Casimir bounds for V₈ as an 8-site fragment of the square lattice

Sites 1, 2, 3, 6, 7, 8 are V⁴⁺ (s = 1/2); sites 4, 5 are V³⁺ (s = 1). H = Σ J Sᵢ·Sⱼ over 9 bonds (model values, cm⁻¹):
J = 100 on 2–7
J = 60 on 3–4, 5–6
J = 40 on 1–6, 3–8
J = 20 on 1–2, 2–3, 6–7, 7–8
Bound E₀, the lowest of its 576 energies, by splitting H into solvable pieces.

Bounds are rounded outwards (lower ones down, upper ones up). Gaps, the slack and its shares come from the printed numbers.

If H is a sum of pieces, E₀ is at least the sum of their lowest eigenvalues. S(A) sums the spins on the sites A, so S(A)² = Σ s(s+1) + 2Σ Sᵢ·Sⱼ. Two such spins of sizes a and b, coupled to c (written a ⊗ b → c), have S(A)·S(B) = [c(c+1) − a(a+1) − b(b+1)]/2. Images are under (1 8)(2 7)(3 6)(4 5).

Minimizing each bond, E₀ ≥ −4×20×(1/2)×(1/2 + 1) − 2×40×(1/2)×(1/2 + 1) − 100×(1/2)×(1/2 + 1) − 2×60×(1/2)×(1 + 1) = −315. That would need S₂·S(1,3,7) = −3×0.75 = −2.25, below its minimum −1.25.

A star is a site with some of its neighbours. A linear program shares the couplings among stars:
  20 S₂·S(1,7) ≥ −20×(1/2)×(1 + 1) = −20; likewise S₇·S(2,8)
  20 S₃·S(2,4) ≥ −20×(1/2)×(3/2 + 1) = −25; likewise S₆·S(5,7)
  40 S₃·S(4,8) ≥ −40×(1/2)×(3/2 + 1) = −50; likewise S₆·S(1,5)
  60 S₂·S₇ ≥ −60×(1/2)×(1/2 + 1) = −45
Pairs in several pieces get their full J: 60 + 2×20 = 100 on 2–7; 40 + 20 = 60 on 3–4 (and pairs equivalent by symmetry). So E₀ ≥ −2×20 − 2×25 − 2×50 − 45 = −235. Bicliques such as S(1,7)·S(2,6) gain nothing.

Any state's mean energy bounds E₀ from above. A collinear state with 2, 4, 6, 8 down satisfies every bond and gives −2×30 − 25 − 2×10 − 4×5 = −125. In a coupled state Sᵢ acts as gᵢS(A) (projection theorem), with g = 1 at first. Joining A to B adds the energy K times the product S(A)·S(B), where K = Σ J gᵢgⱼ over the bonds between them:
  Align S(1,5) to 3/2: g = 1/3 for s = 1/2 and 2/3 for s = 1.
  Align S(4,8) to 3/2: g = 1/3 for s = 1/2 and 2/3 for s = 1.
  S₂ with S₇, 1/2 ⊗ 1/2 → 0: product (0 − 0.75 − 0.75)/2 = −0.75, K = 100, energy −75.
  S(1,5) with S₆, 3/2 ⊗ 1/2 → 1: product (2 − 3.75 − 0.75)/2 = −1.25, K = 40×(1/3) + 60×(2/3) = 160/3, energy −200/3; g scales by (3.75 − 1.25)/2 = 5/4 and −1/4.
  S₃ with S(4,8), 1/2 ⊗ 3/2 → 1: product (2 − 0.75 − 3.75)/2 = −1.25, K = 60×(2/3) + 40×(1/3) = 160/3, energy −200/3; g scales by (0.75 − 1.25)/2 = −1/4 and 5/4.
  S(1,5,6) with S(3,4,8), 1 ⊗ 1 → 0: product (0 − 2 − 2)/2 = −2, K = 0, energy 0.
So E₀ ≤ −75 − 2×200/3 = −625/3, with S = 0.

method | certified E₀ | relative gap to −216.100
9 bonds | ≥ −315.00 | 46%
+ 18 stars | ≥ −235.00 | 8.7%
+ 2 bicliques | ≥ −235.00 | 8.7%
+ mixtures of S(A)², S(B)², S(A)·S(B) (<0.1 s) | ≥ −235.00 | 8.7%
SDP, ⟨O†O⟩ ≥ 0 for O linear in the spins (16 moments, <0.1 s) | ≥ −341.97 | 58%
SDP, O quadratic (152 moments, 0.1 s) | ≥ −216.160 | 0.028%
collinear | ≤ −125.00 | 42%
coupled | ≤ −208.33 | 3.6%
diagonalization (blocks ≤ 43, <0.1 s) | −216.101 to −216.100 | 0

Uncertified ⟨Sᵢ·Sⱼ⟩, averaged over images, in the ground state (coupled state in brackets): −0.184 (0.000) on 1–2, −0.307 (−0.417) on 1–6, −0.106 (0.000) on 2–3, −0.698 (−0.750) on 2–7, −0.918 (−0.833) on 3–4. The last split's slack, −216.1 + 235 = 18.9, divides among its pieces by how far their means in that state (from unrounded correlations) exceed their minima:
piece | mean | minimum | share with images
20 S₃·S(2,4) | −20.5 | −25 | 48%
20 S₂·S(1,7) | −17.63 | −20 | 25%
60 S₂·S₇ | −41.9 | −45 | 16%
40 S₃·S(4,8) | −49.00 | −50 | 11%

Diagonalization finds S = 0 for the ground state. It puts other total spins, led by 1, above −215.114, so at least 0.986 cm⁻¹ higher.